The mean radius and mean inverse radius of a muon around an exponentially smeared nucleus, for l = 0

One particle moves in the 3D continuum with H = −½∇² + V, where V = −1/r + (1/r + 3/4) exp(−3r/2). Its lowest state with angular momentum l = 0 is ψ, with energy E₀. Enclose the mean radius ⟨r⟩ and the mean inverse radius ⟨1/r⟩, using trial functions that are exp(−κr) times a polynomial of n terms. Bounds are rounded outwards. Widths are taken from the printed bounds; other table entries, intermediate steps and diagnostics use unrounded values.

The bound τ is rounded up, except where it multiplies another number. The table's energies E are rounded up too.

The exponential terms are positive, so V ≥ −1/r, and the second l = 0 level is at least that Coulomb problem's, β = −1/8.

Take the radial trial function φ = g = exp(−3r/8). Averages over the density g²r² are [rᵏ exp(−μr)] = (27/128)(k + 2)!/(3/4 + μ)^(k + 3). Hφ = hg, with h = −5/(8r) − 9/128 + (1/r + 3/4) exp(−3r/2). So E = [h] = −15/64 − 9/128 + 1/24 + 1/36 = −271/1152 ≈ −0.23524, and [h²] = 133121/2048000 ≈ 0.0650005, which before rounding leaves the variance σ² ≈ 0.0096612. By Temple and Eckart, φ's angle to ψ has tan θ ≤ τ = σ/(β − E) = 0.098291/0.11024 ≈ 0.8916.

A small angle alone does not bound an unbounded A. But expanding ⟨ψ|A|φ⟩ about either state shows that their means differ by at most τ(Δ + Δ_ψ), where Δ and Δ_ψ are the standard deviations of A in φ and ψ. For A = r, φ has ⟨A⟩ = 4 and ⟨A²⟩ = 64/3, so Δ = 2.309. The gap limits ψ's spread: Aψ's excited part has the energy ½⟨A′²⟩, so Δ_ψ² ≤ ⟨A′²⟩/(2(β − E)) ≤ 2.130². So ⟨A⟩ ≤ 4.000 + 0.8916×(2.309 + 2.130) ≈ 7.958. From below, A ≥ 0 is enough (Weinhold): ⟨A⟩ ≥ ⟨ψ|A|φ⟩²/4.000 ≥ (4.000 − 0.8916×2.309)²/(4.000(1 + τ²)) ≈ 0.5247.

For A = 1/r, φ has ⟨A⟩ = 3/8 = 0.375 and ⟨A²⟩ = 9/32, so Δ = 0.3750. For l = 0, the kinetic energy T obeys T/2 − 1/r ≥ −1, so T ≤ 2(H + 1), and Hardy's 1/r² ≤ 8T gives Δ_ψ² ≤ 12.24 − ⟨A⟩² ≤ 3.499², with the lower bound found next. So ⟨A⟩ ≤ 0.3750 + 0.8916×(0.3750 + 3.499) ≈ 3.83. From below, A ≥ 0 is enough (Weinhold): ⟨A⟩ ≥ ⟨ψ|A|φ⟩²/0.3750 ≥ (0.3750 − 0.8916×0.3750)²/(0.3750(1 + τ²)) ≈ 0.002455.

Each row takes the round κ with the least τ, in a range set by a numerical estimate of ⟨r⟩, with round coefficients up to n = 2 and Ritz vectors beyond, all evaluated in exact rationals. The times leave out the search:
n | κ | ms | E | σ | τ | ⟨r⟩ in φ | in ψ | ⟨1/r⟩ in φ | in ψ
1 | 3/8 | 0.5 | −0.235243 | 0.0983 | 0.892 | 4.000 | [0.52, 7.96] | 0.3750 | [0.00, 3.83]
2 | 4/5 | 1 | −0.254557 | 0.0297 | 0.230 | 2.744 | [2.04, 3.51] | 0.4954 | [0.30, 1.38]
3 | 2/3 | 2 | −0.254601 | 0.0121 | 0.0933 | 2.806 | [2.53, 3.12] | 0.4839 | [0.408, 0.842]
4 | no smaller τ found | – | – | – | – | – | – | – | –
6 | 1 | 5 | −0.254692 | 0.000864 | 0.00667 | 2.803 | [2.784, 2.826] | 0.4853 | [0.479, 0.511]
8 | 4/5 | 9 | −0.254692 | 0.000279 | 0.00215 | 2.803 | [2.797, 2.811] | 0.4853 | [0.4835, 0.4935]
12 | 1 | 18 | −0.254692 | 2.37×10⁻⁵ | 0.000183 | 2.8032 | [2.8027, 2.8039] | 0.48528 | [0.48513, 0.48598]

The last intervals are 0.043% and 0.18% of their middles wide. Finite differences (uncertified) give ⟨r⟩ = 2.803 and ⟨1/r⟩ = 0.4853, and the rest of the spectrum from −0.0893, so β keeps 78% of the gap. The worked φ's true tan θ is 0.35, against 0.90. For ⟨r⟩, the true Δ_ψ is 1.41, against the last row's bound of 1.97.